A moment bootstrap for the Hubbard model with exchange on the square lattice at n = 1

Spin-½ electrons move on an infinite two-dimensional lattice. The bond vectors, in the lattice basis, are (1,0), (0,1). Each site has four bonds.

  H = Σ_bonds [−t T_ij + J S_i·S_j] + Σ_sites (U/2) q_i²,

with T_ij = Σ_σ (c†_iσ c_jσ + h.c.), q_i = n_i − 1 and S_i the spin at i. Here t = 1, J = 0.4 and U = 8. There is n = 1 electron per site, and e is the ground-state energy per site. Which families of operators raise the lower bound on e most?

Bounds on e are rounded outwards (lower ones down, upper ones up). Gaps and percentages come from the rounded bounds.

For any operators O_a, the matrix ⟨O_a† O_b⟩ is positive semidefinite. The expectation values (moments) of a ground state averaged over the symmetries of H, particle–hole included, obey this. So the least energy of all symmetric moments that do, and that have the given density, is a lower bound, which a sum of squares certifies. Sites are named by position, so 10 is the site at (1,0). The equation of motion
  [c↑(11), H] = −[c↑(01) + c↑(10) + c↑(12) + c↑(21)] + 8(n↓(11) − ½) c↑(11) + 0.2([S(01) + S(10) + S(12) + S(21)]·σ c(11))↑
suggests which O to try, with σ the Pauli matrices.

Positive density matrices on single bonds, kept throughout, give e ≥ −2.9142. At that optimum the amplitudes g = ⟨c†_i↑ c_j↑⟩ around a site have Σg² = 4 × 0.4335² ≈ 0.752, above Pauli's limit ⟨n↑⟩(1 − ⟨n↑⟩) = 0.500 × 0.500 ≈ 0.250. Operators are taken from windows: those of radius 0 to 2, counted in bonds, around the sites 00 01 02 10 11 hold 5, 14 and 27 sites. Taking as O every c_i and c†_i in the largest window gives −2.0872. That optimum has Σg² = 4 × 0.2134² ≈ 0.182. The site is empty, spin up, spin down or doubly occupied with probabilities 0.024, 0.476, 0.476 and 0.024, for which Cauchy–Schwarz allows 0.476(√0.024 + √0.024)² ≈ 0.046, so no state has these moments. Adding b_iσ = (2n_i,−σ − 1)c_iσ gives −1.2726. With windows of radius 0, 1 and 2 this bound is −1.5260, −1.2820 and −1.2726.

Upper bounds come from trial states. Uncorrelated sites, filled at random so as to minimize just the on-site terms, have energy 0. A Hartree–Fock state in a doubled cell (local spins up to 0.45, hardly any net spin) gives e ≤ −0.6408. Separate strips holding 7/8 of the bonds, in matrix-product states of bond dimension 120, give e ≤ −0.6753. A gap is the distance from a lower bound to −0.6753, relative to the energy 0.6753 gained over the uncorrelated sites.

Each round now tries every remaining family and keeps the best. One-site operators fill the window of radius 2, and the others that of radius 1, which has 19 bonds. Here a pair i, j is a bond; a triple i, j, k is any three connected sites; l is two bonds from i. Adjoints and all spin components are included. The 4-site ρ is the density matrix of the sites 00 01 10 11. Trials above a size limit were skipped. Each entry is the rise of the rounded lower bound, in percent of the distance 0.5973 from −1.2726 to the upper bound, and 0 stands for anything under 0.05.
family | new moments at first | round 1 | round 2 | round 3 | round 4 | round 5 | round 6
{n_i, n_i², S_i, c†_i c_j} | 139 | 20.6 | 0 | 0 | 0 | 0 | 0.5
{c_i c_i, c_i c_j} | 53 | 0 | 0 | 0 | 0 | 0 | 0
q_i c_j | 67 | 6.0 | 0.1 | 0.1 | 0.1 | kept | kept
S_i c_j | 92 | 68.2 | kept | kept | kept | kept | kept
c†_i c_j c_j | 67 | 0.8 | 0 | 0 | 0.1 | 0.1 | 0.2
S_i S_j | 51 | 39.3 | 0 | 0 | 0 | 0 | 0
S_i b_j | 92 | 56.5 | 2.7 | kept | kept | kept | kept
q_i q_j c_k | 518 | 0 | 0 | 0 | 0.1 | not tried | not tried
c†_i c_l | 157 | 0 | 0 | 0 | 0 | 0.7 | kept
S_i S_l | 113 | 0 | 0 | 0 | 0 | 0 | 0
4-site ρ | 96 | 31.4 | 1.9 | 1.8 | kept | kept | kept
Once q_i c_j is in, the gain from c†_i c_l grows from 0% to 0.7%. Once c†_i c_l is in, the gain from {n_i, n_i², S_i, c†_i c_j} grows from 0% to 0.5%. Most of what S_i b_j offered in round 1 is also supplied by S_i c_j. Most of what S_i S_j offered in round 1 is also supplied by S_i c_j.

In the ladder each row adds to those above it. The last columns are some uncertified means at one optimum. Sums and limits use their unrounded values.
added | moments | largest matrix | seconds for this solve alone | lower bound | gap | q_i² | T_ij | S_i·S_j | Σg² | its Cauchy–Schwarz limit
bonds only | 7 | 4 | <0.1 | −2.9142 | 332% | 0.251 | 1.734 | −0.562 | 0.752 | 0.188
c_i | 15 | 27 | <0.1 | −2.0872 | 209% | 0.048 | 0.854 | −0.714 | 0.182 | 0.046
b_i | 32 | 54 | <0.1 | −1.2726 | 88% | 0.096 | 0.557 | −0.678 | 0.078 | 0.087
S_i c_j | 124 | 92 | 0.2 | −0.8650 | 28% | 0.101 | 0.504 | −0.325 | 0.064 | 0.091
S_i b_j | 287 | 130 | 0.7 | −0.8486 | 26% | 0.099 | 0.491 | −0.329 | 0.060 | 0.089
4-site ρ | 371 | 130 | 0.8 | −0.8376 | 24% | 0.101 | 0.493 | −0.320 | 0.061 | 0.091
q_i c_j | 505 | 168 | 1 | −0.8369 | 24% | 0.101 | 0.492 | −0.320 | 0.061 | 0.091
c†_i c_l | 655 | 168 | 2 | −0.8329 | 23% | 0.103 | 0.497 | −0.315 | 0.062 | 0.093
{n_i, n_i², S_i, c†_i c_j} | 832 | 168 | 3 | −0.8301 | 23% | 0.103 | 0.495 | −0.313 | 0.061 | 0.092
A spin with four neighbours has Σ_j S_i·S_j ≥ −1.5. In the row 'b_i', a site holds a spin with probability 0.904, which allows −1.356, yet the sum is −2.712. The later rows respect this to 0.01.

From the bound −0.8301 after round 6, leaving out c_i costs 0.0950; S_i c_j costs 0.0500; b_i costs 0.0416; S_i b_j costs 0.0143; c†_i c_l costs 0.0068; 4-site ρ costs 0.0065; {n_i, n_i², S_i, c†_i c_j} costs 0.0028; q_i c_j costs 0.0006.

The gap 0.1548 of the best bound splits among the terms of H by the difference of their uncertified means:
term | coefficient per site | mean in the bound | in the best trial state | part of the gap
q_i² | 4 | 0.10264 | 0.08046 | −0.089
T_ij | −2 | 0.49528 | 0.39200 | 0.207
S_i·S_j | 0.8 | −0.31259 | −0.26649 | 0.037

Result: −0.8301 ≤ e ≤ −0.6753, a gap of 23%. The best mean-field energy found, −0.6408, is too high by 0.0345 to 0.1893.